Ising wheel of seven spins with a staggered mode

With Pauli matrices X, Y, Z, and no cut-off on the quanta, whose energy is the unit,
H = h + a†a + gV(a + a†), g = 0.2,
h = 0.5(X₁ + X₂ + X₃ + X₄ + X₅ + X₆ + X₇) + 0.25(Z₁Z₂ + Z₁Z₃ + Z₁Z₄ + Z₁Z₅ + Z₁Z₆ + Z₁Z₇ + Z₂Z₃ + Z₂Z₇ + Z₃Z₄ + Z₄Z₅ + Z₅Z₆ + Z₆Z₇),
V = Z₁ − Z₂ − Z₃ − Z₄ − Z₅ − Z₆ − Z₇.
Enclose the lowest energy E.

Bounds are rounded outwards (lower ones down, upper ones up). Gaps come from the printed numbers.

h has the lowest level −3.788. With |A|² = A†A, dropping |a + gV|² leaves h − 0.04V² ≥ −4.171, where
V² = 7 − 2(Z₁Z₂ + Z₁Z₃ + Z₁Z₄ + Z₁Z₅ + Z₁Z₆ + Z₁Z₇ − Z₂Z₃ − Z₂Z₄ − Z₂Z₅ − Z₂Z₆ − Z₂Z₇ − Z₃Z₄ − Z₃Z₅ − Z₃Z₆ − Z₃Z₇ − Z₄Z₅ − Z₄Z₆ − Z₄Z₇ − Z₅Z₆ − Z₅Z₇ − Z₆Z₇).
The bound ignores the commutators
C = [h, V] = −i(Y₁ − Y₂ − Y₃ − Y₄ − Y₅ − Y₆ − Y₇),
D = [V, C] = −2(X₁ + X₂ + X₃ + X₄ + X₅ + X₆ + X₇),
C†C = 7 − 2(Y₁Y₂ + Y₁Y₃ + Y₁Y₄ + Y₁Y₅ + Y₁Y₆ + Y₁Y₇ − Y₂Y₃ − Y₂Y₄ − Y₂Y₅ − Y₂Y₆ − Y₂Y₇ − Y₃Y₄ − Y₃Y₅ − Y₃Y₆ − Y₃Y₇ − Y₄Y₅ − Y₄Y₆ − Y₄Y₇ − Y₅Y₆ − Y₅Y₇ − Y₆Y₇).

Eigenstates have ⟨[H, Va]⟩ = ⟨(C − V)a − gV²⟩ = 0. Adding cg times this and its adjoint turns the square into |a + g(1 − c)V − gcC|², and leaves h − g²[(1 + c²)V² − c(1 − c)D + c²C†C]. Its lowest level, a lower bound on E for any c, is at least −4.133 at c = 0.1, −4.123 at 0.15, −4.119 at 0.2, −4.121 at 0.25 and −4.130 at 0.3 (near the best of eleven values tried, 50 ms in all). For c = 0.2 the operator is
h − 0.0416V² + 0.0064D − 0.0016C†C = −0.3024 + 0.4872(X₁ + X₂ + X₃ + X₄ + X₅ + X₆ + X₇) + 0.0032(Y₁Y₂ + Y₁Y₃ + Y₁Y₄ + Y₁Y₅ + Y₁Y₆ + Y₁Y₇ − Y₂Y₃ − Y₂Y₄ − Y₂Y₅ − Y₂Y₆ − Y₂Y₇ − Y₃Y₄ − Y₃Y₅ − Y₃Y₆ − Y₃Y₇ − Y₄Y₅ − Y₄Y₆ − Y₄Y₇ − Y₅Y₆ − Y₅Y₇ − Y₆Y₇) + 0.3332(Z₁Z₂ + Z₁Z₃ + Z₁Z₄ + Z₁Z₅ + Z₁Z₆ + Z₁Z₇) + 0.1668(Z₂Z₃ + Z₂Z₇ + Z₃Z₄ + Z₄Z₅ + Z₅Z₆ + Z₆Z₇) − 0.0832(Z₂Z₄ + Z₂Z₅ + Z₂Z₆ + Z₃Z₅ + Z₃Z₆ + Z₃Z₇ + Z₄Z₆ + Z₄Z₇ + Z₅Z₇).

The adiabatic bound works with the coordinate q = (a + a†)/2 instead. The zero-point energy of an oscillator of frequency κ gives a†a ≥ (1 − κ²)q² − (1 − κ)/2, and what is left can be minimized at each q. The lowest level of h + 0.4qV is concave in q, so it lies above its chords, and its slope is at most 2.8 in size. At q = 0, ±0.2, …, ±1.6 it is at least −3.788, −3.842, −3.987, −4.201, −4.466, −4.773, −5.116, −5.49, −5.891. With κ = 0.35 the worst piece is −3.238 − 1.535q + 0.8775q² − 0.325, at q ≈ 0.875, so E ≥ −4.235. A finer and wider grid gives −4.230 at κ = 0.35, and a coherent state at q = 0.6 gives E ≤ −3.840.

Ritz gives −3.944 with 1 quantum, −3.994 with 2, −4.0186 with 4 and −4.0207094 with 8. From below, E ≥ x if every 128×128 pivot Fₙ = h + n − x − (n + 1)g²VFₙ₊₁⁻¹V is positive, where a completed square shows Fₙ ≥ n/2 for large n. With that and Ritz at 20 quanta, E is in [−4.0207124, −4.0207123] (0.2 s). Relative to the shift from h's level (≈ 0.233) the gaps are 65% (square), 42% (commutator) and 90% (adiabatic).

uncertified means | h | V² | D | C†C
lowest level at c = 0 | −3.64 | 13.32 | 12.66 | 3.94
at c = 0.2 | −3.61 | 13.93 | 12.55 | 3.82
Ritz state, with ⟨a†a⟩ ≈ 0.29 | −3.55 | 12.90 | 12.24 | 6.53

As g varies, with the lower bounds on the left:
g | square | commutator (c) | adiabatic (κ) | E | coherent state
0.05 | −3.806 | −3.803 (0.25) | −3.812 (0.96) | [−3.798, −3.797] | −3.787
0.1 | −3.864 | −3.848 (0.25) | −3.879 (0.82) | [−3.830, −3.829] | −3.787
0.15 | −3.974 | −3.940 (0.25) | −4.005 (0.6) | [−3.893, −3.892] | −3.787
0.2 | −4.171 | −4.119 (0.2) | −4.230 (0.35) | [−4.021, −4.020] | −3.840
0.3 | −5.372 | −5.346 (0.1) | −5.672 (0.05) | [−5.235, −5.234] | −5.187
0.4 | −8.327 | −8.317 (0.03) | −8.744 (0.05) | [−8.264, −8.263] | −8.249